Anticommuting sets for the Majorana–Hubbard model on a graph of eight sites and nine bonds

The γᵢ are Hermitian, with γᵢγⱼ + γⱼγᵢ = 2δᵢⱼ, and act on 16 states, of both fermion parities. A string is a Hermitian product such as iγ₁γ₂, and squares to 1. Enclose the lowest eigenvalue E₀ of
  (a) H = iγ₁γ₂ + iγ₂γ₃ + iγ₂γ₄ + 2iγ₃γ₅ + iγ₃γ₆ + iγ₄γ₆ + 2iγ₄γ₇ + iγ₅γ₇ + iγ₆γ₈ − γ₂γ₃γ₄γ₆
  (b) H = −2iγ₁γ₂ − iγ₂γ₃ − iγ₂γ₄ + iγ₃γ₅ − iγ₃γ₆ − iγ₄γ₆ + iγ₄γ₇ − iγ₅γ₇ − 2iγ₆γ₈ + 3γ₂γ₃γ₄γ₆

Bounds are rounded outwards (lower ones down, upper ones up). Percentages come from the rounded numbers as printed.

(a) Giving each term its own lowest eigenvalue, E₀ ≥ −12. These terms anticommute:
  iγ₁γ₂ with iγ₂γ₃, iγ₂γ₄, γ₂γ₃γ₄γ₆
  iγ₂γ₃ with iγ₂γ₄, iγ₃γ₅, iγ₃γ₆
  iγ₂γ₄ with iγ₄γ₆, iγ₄γ₇
  iγ₃γ₅ with iγ₃γ₆, iγ₅γ₇, γ₂γ₃γ₄γ₆
  iγ₃γ₆ with iγ₄γ₆, iγ₆γ₈
  iγ₄γ₆ with iγ₄γ₇, iγ₆γ₈
  iγ₄γ₇ with iγ₅γ₇, γ₂γ₃γ₄γ₆
  iγ₆γ₈ with γ₂γ₃γ₄γ₆
A sum Σ aP of mutually anticommuting strings squares to Σ a², so it is at least −√(Σ a²). Splitting the terms into such groups,
  iγ₁γ₂ + iγ₂γ₃ + iγ₂γ₄ ≥ −√(1 + 1 + 1) = −√3
  2iγ₃γ₅ + iγ₅γ₇ ≥ −√(4 + 1) = −√5
  iγ₃γ₆ + iγ₄γ₆ + iγ₆γ₈ ≥ −√(1 + 1 + 1) = −√3
  −γ₂γ₃γ₄γ₆ + 2iγ₄γ₇ ≥ −√(1 + 4) = −√5
and E₀ ≥ −2√3 − 2√5 ≥ −7.9363.

Putting a = ⟨P⟩ gives Σ⟨P⟩² ≤ 1 on any such set. These inequalities can be added with weights, even where the sets overlap. The weighted sets
  4 × {iγ₁γ₂, iγ₂γ₃, iγ₂γ₄}
  3 × {iγ₂γ₃, iγ₃γ₅, iγ₃γ₆}
  5 × {iγ₃γ₅, γ₂γ₃γ₄γ₆}
  3 × {iγ₂γ₄, iγ₄γ₆, iγ₄γ₇}
  5 × {iγ₄γ₇, iγ₅γ₇}
  4 × {iγ₃γ₆, iγ₄γ₆, iγ₆γ₈}
add up to 4⟨iγ₁γ₂⟩² + 7⟨iγ₂γ₃⟩² + 7⟨iγ₂γ₄⟩² + 8⟨iγ₃γ₅⟩² + 7⟨iγ₃γ₆⟩² + 7⟨iγ₄γ₆⟩² + 8⟨iγ₄γ₇⟩² + 5⟨iγ₅γ₇⟩² + 4⟨iγ₆γ₈⟩² + 5⟨γ₂γ₃γ₄γ₆⟩² ≤ 24. By Cauchy–Schwarz, with each squared coupling divided by its coefficient in that sum,
  ⟨H⟩² ≤ 24·(1/4 + 1/7 + 1/7 + 4/8 + 1/7 + 1/7 + 4/8 + 1/5 + 1/4 + 1/5) = 2076/35,
so E₀ ≥ −7.7016.

For an upper bound, start from the state with iγ₁γ₂ = iγ₃γ₅ = iγ₄γ₇ = iγ₆γ₈ = −1. With c = cos θ and s = sin θ, U = exp(iθG/2) has U†PU = cP + i·sPG if P anticommutes with G. Apply U in turn for
  G = iγ₆γ₇, c₁ = 24/25, s₁ = −7/25
  G = iγ₁γ₄, c₂ = 24/25, s₂ = −7/25
  G = iγ₃γ₈, c₃ = 12/13, s₃ = 5/13
  G = iγ₃γ₇, c₄ = 40/41, s₄ = −9/41
Only products of the fixed strings have nonzero means in the starting state, so ⟨iγ₁γ₂⟩ = −c₂ = −24/25, ⟨iγ₂γ₃⟩ = 0, ⟨iγ₂γ₄⟩ = s₂ = −7/25, ⟨iγ₃γ₅⟩ = −c₃c₄ = −480/533, ⟨iγ₃γ₆⟩ = −c₁s₃c₄ = −192/533, ⟨iγ₄γ₆⟩ = s₁c₂ = −168/625, ⟨iγ₄γ₇⟩ = −c₁c₂c₄ = −4608/5125, ⟨iγ₅γ₇⟩ = c₃s₄ = −108/533, ⟨iγ₆γ₈⟩ = −c₁c₃ = −288/325, ⟨γ₂γ₃γ₄γ₆⟩ = −c₁s₂s₃c₄ = 1344/13325. This gives ⟨H⟩ = −24/25 − 7/25 + 2·(−480/533) − 192/533 − 168/625 + 2·(−4608/5125) − 108/533 − 288/325 − 1344/13325 ≤ −6.6580.

Hence −7.7016 ≤ E₀ ≤ −6.6580, a gap of 16% of the trial energy's depth below the spectrum's mean (at 0). Numerically (uncertified) E₀ ≈ −6.8698, so the lower bound has 80% of the slack. In the numerical ground state the sets have Σ⟨P⟩² ≈ 0.96, 0.92, 0.77, 0.92, 0.82, 0.96. Equality in the bound would need, among other things, ⟨γ₂γ₃γ₄γ₆⟩ ≈ 0.62, ⟨iγ₅γ₇⟩ ≈ −0.62 and ⟨iγ₂γ₃⟩ ≈ −0.45, where that state has 0.23, −0.31 and −0.19.

(b) Term by term, E₀ ≥ −14. Grouping the terms,
  −2iγ₁γ₂ − iγ₂γ₃ − iγ₂γ₄ ≥ −√(4 + 1 + 1) = −√6
  iγ₃γ₅ − iγ₅γ₇ ≥ −√(1 + 1) = −√2
  −iγ₃γ₆ − iγ₄γ₆ − 2iγ₆γ₈ ≥ −√(1 + 1 + 4) = −√6
  3γ₂γ₃γ₄γ₆ + iγ₄γ₇ ≥ −√(9 + 1) = −√10
and E₀ ≥ −√2 − 2√6 − √10 ≥ −9.4755.

The weighted sets
  4 × {iγ₁γ₂, iγ₂γ₃, iγ₂γ₄}
  3 × {iγ₁γ₂, γ₂γ₃γ₄γ₆}
  3 × {iγ₃γ₅, γ₂γ₃γ₄γ₆}
  3 × {iγ₄γ₇, iγ₅γ₇}
  4 × {iγ₃γ₆, iγ₄γ₆, iγ₆γ₈}
  3 × {iγ₆γ₈, γ₂γ₃γ₄γ₆}
add up to 7⟨iγ₁γ₂⟩² + 4⟨iγ₂γ₃⟩² + 4⟨iγ₂γ₄⟩² + 3⟨iγ₃γ₅⟩² + 4⟨iγ₃γ₆⟩² + 4⟨iγ₄γ₆⟩² + 3⟨iγ₄γ₇⟩² + 3⟨iγ₅γ₇⟩² + 7⟨iγ₆γ₈⟩² + 9⟨γ₂γ₃γ₄γ₆⟩² ≤ 20. By Cauchy–Schwarz,
  ⟨H⟩² ≤ 20·(4/7 + 1/4 + 1/4 + 1/3 + 1/4 + 1/4 + 1/3 + 1/3 + 4/7 + 9/9) = 580/7,
so E₀ ≥ −9.1026.

For an upper bound, start from the state with iγ₁γ₂ = iγ₆γ₈ = 1, iγ₃γ₅ = iγ₄γ₇ = −1. Apply U in turn for
  G = γ₂γ₃γ₄γ₈, c₁ = 15/17, s₁ = −8/17
  G = iγ₃γ₇, c₂ = 24/25, s₂ = 7/25
  G = iγ₄γ₈, c₃ = 40/41, s₃ = 9/41
  G = iγ₁γ₃, c₄ = 12/13, s₄ = −5/13
Then ⟨iγ₁γ₂⟩ = c₁c₄ = 180/221, ⟨iγ₂γ₃⟩ = −c₁s₄ = 75/221, ⟨iγ₂γ₄⟩ = ⟨iγ₃γ₆⟩ = 0, ⟨iγ₃γ₅⟩ = −c₁c₂c₄ = −864/1105, ⟨iγ₄γ₆⟩ = c₁s₃ = 135/697, ⟨iγ₄γ₇⟩ = −c₁c₂c₃ = −576/697, ⟨iγ₅γ₇⟩ = c₁s₂ = 21/85, ⟨iγ₆γ₈⟩ = c₁c₃ = 600/697, ⟨γ₂γ₃γ₄γ₆⟩ = s₁c₂c₃c₄ + s₃s₄ = −22257/45305. This gives ⟨H⟩ = −2·(180/221) − 75/221 − 864/1105 − 135/697 − 576/697 − 21/85 − 2·(600/697) + 3·(−22257/45305) ≤ −7.2128.

Hence −9.1026 ≤ E₀ ≤ −7.2128, a gap of 26% of the trial energy's depth below the spectrum's mean (at 0). Numerically E₀ ≈ −7.8185, so the lower bound has 68% of the slack. In the ground state the sets have Σ⟨P⟩² ≈ 0.90, 0.84, 0.70, 0.76, 0.90, 0.84. Equality in the bound would need, among other things, ⟨iγ₂γ₄⟩ ≈ 0.55, ⟨iγ₃γ₆⟩ ≈ 0.55 and ⟨γ₂γ₃γ₄γ₆⟩ ≈ −0.73, where that state has 0.08, 0.08 and −0.58.